An electron in an orthorhombic nanocrystal with 18 facets

In nm, the crystal is cut out by x ≤ 5, x + z ≤ 8, y + z ≤ 7 and x + y + z ≤ 11, with their images under all sign changes. Bound the lowest eigenvalue λ of the continuum −∇² with hard walls, and the confinement energy 38.1λ/m meV for an effective mass of m = 0.1 electron masses.

Bounds are rounded outwards (lower ones down, upper ones up). Gaps, percentages and energies in meV come from the printed bounds.

facet | copies | corners | area | distance from (0, 0, 0) | copies×area/distance
x = 5 | 2 | (5, −3, −3), (5, 3, −3), (5, 6, 0), (5, 3, 3), (5, −3, 3), (5, −6, 0) | 54 | 5 | 108/5
x + z = 8 | 4 | (4, −3, 4), (5, −3, 3), (5, 3, 3), (4, 3, 4), (1, 0, 7) | 15√2 | 4√2 | 15
y + z = 7 | 4 | (−4, 7, 0), (−4, 3, 4), (−1, 0, 7), (1, 0, 7), (4, 3, 4), (4, 7, 0) | 47√2 | 7√2/2 | 376/7
x + y + z = 11 | 8 | (5, 6, 0), (4, 7, 0), (4, 3, 4), (5, 3, 3) | 7√3/2 | 11√3/3 | 84/11

The volume is 180 + 160 + 1316/3 + 308/3 = 2644/3, and a ball of that volume has a lower level (Faber–Krahn), so λ ≥ 0.2789. A trial state that is constant on scaled copies of the surface gives λ ≤ π²Σ(area/distance)/(3×volume) ≈ π²×97.951/(3×881.33), at most 0.3657.

The section at height z or −z has the area S = 138 − 20z for 0 ≤ z ≤ 3, 192 − 44z + 2z² for 3 ≤ z ≤ 4 and 224 − 60z + 4z² for 4 ≤ z ≤ 7. By Faber–Krahn in the plane it costs at least V = (2.4048255…)²π/S, so the lowest level of −f″ + Vf is a lower bound. With each slab's least V, integrate −f″ + Vf = 0.248f downwards from f(7) = 0:

down to z | largest S | V ≥ | −f′/f
6.8 | 0.9600 | 18.9 | 6.19
6.4 | 3.840 | 4.73 | 2.54
6 | 8.000 | 2.27 | 1.70
5.6 | 13.44 | 1.35 | 1.29
5.2 | 20.16 | 0.901 | 1.03
4.8 | 28.16 | 0.645 | 0.844
4.4 | 37.44 | 0.485 | 0.703
4 | 48.00 | 0.378 | 0.590
3.6 | 59.52 | 0.305 | 0.496
3.2 | 71.68 | 0.253 | 0.416
2.8 | 82.00 | 0.221 | 0.347
2.4 | 90.00 | 0.201 | 0.288
2 | 98.00 | 0.185 | 0.236
1.6 | 106.0 | 0.171 | 0.187
1.2 | 114.0 | 0.159 | 0.141
0.8 | 122.0 | 0.148 | 0.095
0.4 | 130.0 | 0.139 | 0.049
0 | 138.0 | 0.131 | 0.0022

With no node and f still growing at the middle, λ ≥ 0.248. Among states even under x → −x, y → −y and z → −z, Liu's Crouzeix–Raviart bound (9942 faces) puts the first two levels above 0.291 and 0.807. Given the second, Lehmann–Goerisch turns each Ritz upper bound into a lower one, here with polynomials on 82 tetrahedra:

degree | functions | lower | upper | gap/upper | time
2 | 104 | 0.3054 | 0.3102 | 1.5% | 20 ms
3 | 355 | 0.30709 | 0.30727 | 0.059% | 50 ms
4 | 848 | 0.307152 | 0.307185 | 0.011% | 0.1 s
6 | 2888 | 0.3071651 | 0.3071695 | 0.0014% | 0.8 s

With 0.3071651 ≤ λ ≤ 0.3071695, the energy is 117.029 to 117.032 meV, of which Faber–Krahn proves 91% and the slices 81%. The lowest level that is odd under x → −x lies in [0.61648, 0.61665], by the same method, so it is 117.84 to 117.92 meV higher. The lowest level that is odd under y → −y lies in [0.604404, 0.604492], by the same method, so it is 113.24 to 113.29 meV higher. The lowest level that is odd under z → −z lies in [0.63394, 0.63408], by the same method, so it is 124.49 to 124.56 meV higher.